Moment hierarchy for the spin-1/2 Heisenberg model on the bilayer anisotropic triangular lattice, J = (1, 0.8, 0.4)

Spins 1/2 sit on the infinite bilayer anisotropic triangular lattice. Its 2D cell has two sites (A1, A2), and A1(0,1) is A1 shifted by (0,1) cells. Each cell's seven bonds form three symmetry classes:
class 1, J₁ = 1: A1–A1(0,1), A1–A1(1,−1), A2–A2(0,1), A2–A2(1,−1) (in a layer, making separate nets)
class 2, J₂ = 0.8: A1–A1(1,0), A2–A2(1,0) (in a layer, making chains)
class 3, J₃ = 0.4: A1–A2 (rungs, making dimers)
H = Σ J Sᵢ·Sⱼ counts each bond once, with ħ = 1. Bound the ground-state energy per site, e.

Bounds and proved ranges are rounded outwards (lower ends down, upper ends up). Gaps and percentages come from the printed numbers.

Let c₁, c₂, c₃ be the means of ⟨S·S⟩ over each class. Then e = 2c₁ + 0.8 c₂ + 0.2 c₃. Squares give a first bound. Their four-spin terms cancel by S×S = iS, and an unbonded pair is given its extreme S·S.
Let S be A1's spin, and L₁ the sum over A1(0,1), A1(0,−1), A1(1,−1), A1(−1,1), L₂ the sum over A1(1,0), A1(−1,0) and L₃ the spin of A2. For U = −3S − 0.5 L₁ − 0.3 L₂ − 0.2 L₃ + iS×(L₁ + 0.7 L₂ + 0.4 L₃) and V = 1.5 + S·(L₁ + 0.7 L₂ + 0.4 L₃),
  0 ≤ U†·U + V² = 9 + 10S·L₁ + 7.19 S·L₂ + 4.48 S·L₃ + L₁² + 1.35 L₁·L₂ + 0.8 L₁·L₃ + 0.4575 L₂² + 0.54 L₂·L₃ + 0.16 L₃².
On average S·L₁ = 4c₁, S·L₂ = 2c₂, S·L₃ = c₃, L₁² ≤ 5 + 4c₂, L₁·L₂ ≤ 1 + 4c₁, L₁·L₃ ≤ 1, L₂² ≤ 2, L₂·L₃ ≤ 0.5 and L₃² = 0.75, so 45.4 c₁ + 18.38 c₂ + 4.48 c₃ ≥ −17.455.
Multiplying by 0.04405 gives e ≥ −0.7689 + R, with the remainder R = 0.00013 c₁ − 0.00964 c₂ + 0.00266 c₃ (rounded away from zero). Since c₁ ≥ −3/4, c₂ ≤ 1/4 and c₃ ≥ −3/4, R ≥ −0.00451. So e ≥ −0.7735.

Any state bounds e from above. These repeat a unit along the given cell vectors, perhaps with commuting or disjoint gates on top, so that interval arithmetic can evaluate them on the infinite lattice.
optimized unit | repeated by | e ≤
six unentangled spins | (1,1) (1,−2) | −0.4 + 10⁻⁶
six spins with 21 commuting gates exp(−iθSᶻSᶻ), one a bond, in local axes | (1,1) (1,−2) | −0.5126
two 12-site clusters | (3,−3) (1,3) | −0.5016
two 12-site clusters joined by six 4-site gates | (3,−3) (1,3) | −0.5268

The matrix ⟨P†Q⟩ over any list of operators is positive semidefinite in every state. A ground state averaged over symmetries keeps its energy, so entries can be equated under translations and 8 point operations, and many vanish or coincide by spin symmetries and time reversal. Optimizing over the remaining entries, or moments, is a semidefinite program, whose dual certificate is verified in interval arithmetic. The list is centred on A1, with 1 included, and reach is the sum of an operator's sites' distances from the centre, in bonds. For example, with A1, A1(0,1), A1(1,0) as sites 0 to 2, the matrix's real part, summed over components, includes
P \ Q | S₀ | S₁ | S₂ | iS₀×S₁ | iS₀×S₂
S₀ | 3/4 | c₁ | c₂ | −c₁ | −c₂
S₁ | c₁ | 3/4 | c₁ | c₁ | 0
S₂ | c₂ | c₁ | 3/4 | 0 | c₂
iS₀×S₁ | −c₁ | c₁ | 0 | 3/8 − (1/2)c₁ | (1/2)c₁
iS₀×S₂ | −c₂ | 0 | c₂ | (1/2)c₁ | 3/8 − (1/2)c₂

rung | operators added (how many) | moments | e ≥ | relative gap to −0.5268 | uncertified c₁, c₂, c₃ | seconds
1 | Sᵢ to reach 1 (8) | 9 | −1.2188 | 131% | −0.469, −0.164, −0.750 | <0.1
2 | Sᵢ to reach 3 (56) | 63 | −1.2188 | 131% | −0.469, −0.165, −0.750 | <0.1
3 | Sᵢ·Sⱼ on bonds to reach 4 (61) | 196 | −0.8368 | 59% | −0.322, −0.106, −0.539 | <0.1
4 | Sᵢ×Sⱼ on bonds to reach 4 (61) | 450 | −0.6331 | 20% | −0.270, −0.057, −0.239 | 0.2
5 | rank-2 SᵢSⱼ on bonds to reach 4 (61) | 450 | −0.6331 | 20% | −0.270, −0.057, −0.239 | 0.4
6 | products of spins two steps apart to reach 2 (99) | 1084 | −0.6208 | 18% | −0.277, −0.028, −0.227 | 1
7 | three-spin products to reach 2 (84) | 1296 | −0.6162 | 17% | −0.275, −0.025, −0.234 | 2
8 | Sᵢ·Sⱼ on bonds to reach 6 (151); Sᵢ×Sⱼ on bonds to reach 6 (151); rank-2 SᵢSⱼ on bonds to reach 6 (151); products of spins two steps apart to reach 3 (207); three-spin products to reach 3 (228) | 4372 | −0.6026 | 14% | −0.273, −0.012, −0.233 | 38
Rank 2 is the symmetric traceless part of the tensor product, and pairs two steps apart get all three products. Three-spin products live on connected triples, as Sᵢ(Sⱼ·Sₖ) and Sᵢ·(Sⱼ×Sₖ). The levels of a four-arm star require 3c₁ + c₃ ≥ −1.5, but rungs 1, 2 and 3 have −2.157, −2.157 and −1.505. Rung 4 has −1.049.

Starting from rung 7's −0.6162, each group of operators is either dropped or extended by one shell, and the extensions' gains were used to choose rung 8:
operators | e ≥ if dropped | next reach (how many) | moments | e ≥ if extended
Sᵢ | −0.6305 | 4 (98) | 1898 | −0.6147
Sᵢ·Sⱼ on bonds | −0.6177 | 5 (121) | 1626 | −0.6146
Sᵢ×Sⱼ on bonds | −0.6274 | 5 (121) | 1952 | −0.6116
rank-2 SᵢSⱼ on bonds | −0.6162 | 5 (121) | 2282 | −0.6162
products of spins two steps apart | −0.6266 | 3 (207) | 2022 | −0.6141
three-spin products | −0.6208 | 3 (228) | 2061 | −0.6086
Dropping Sᵢ costs most, 0.0143 or 16% of that rung's gap. Of the extensions that were run, that of three-spin products gains most, 0.0076 or 8.5% of that rung's gap. Adding Sᵢ·Sⱼ on bonds gained 0.382 at first, but only 0.0015 of that is lost by dropping them now.

Rung 8 raises the −0.7735 worked out above to −0.6026, with a separate certificate that isn't printed. So −0.6026 ≤ e ≤ −0.5268, which is 0.1268 to 0.2026 below the unentangled state's −0.4. Diagonalizing 20 sites with periods (3,−1) (2,−4) gives an uncertified −0.6079, which the lower bound rules out for the infinite lattice. Minimizing and maximizing a mean under rung 7 and e ≤ −0.5268 bounds it too.
symmetry-averaged mean | rung 8, uncertified | best trial state | proved range
c₁ | −0.273 | −0.244 | −0.349 to −0.084
c₂ | −0.012 | −0.013 | −0.388 to 0.236
c₃ | −0.233 | −0.142 | −0.540 to 0.200
S·S on A1–A2(1,0) (2 steps) | −0.003 | not run | −0.295 to 0.219
S·S on A1–A2(0,1) (2 steps) | 0.130 | not run | −0.180 to 0.235
S·S on A1–A2(1,1) (3 steps) | −0.103 | not run | ≥ −0.362
S·S on A1–A2(1,−2) (3 steps) | −0.172 | not run | not run
S·S on A1–A2(2,1) (4 steps) | −0.099 | not run | not run

At other values of J₃, rung 7 and a state with commuting gates, its repeating unit and angles chosen afresh for each row, give these bounds, beside the rung's uncertified means:
J₃ | e ≥ | e ≤ | relative gap | c₁ | c₂ | c₃ | S·S on A1–A2(1,0)
−0.2 | −0.5956 | −0.4884 | 22% | −0.29 | −0.01 | 0.13 | 0.002
0 | −0.5869 | −0.4698 | 25% | −0.29 | −0.01 | 0.00 | 0.00
0.2 | −0.5965 | −0.4896 | 22% | −0.28 | −0.02 | −0.16 | 0.004
0.6 | −0.6429 | −0.5388 | 19% | −0.26 | −0.03 | −0.30 | 0.02
0.8 | −0.6754 | −0.5684 | 19% | −0.25 | −0.04 | −0.35 | 0.03
1.2 | −0.7551 | −0.6380 | 18% | −0.22 | −0.05 | −0.44 | 0.04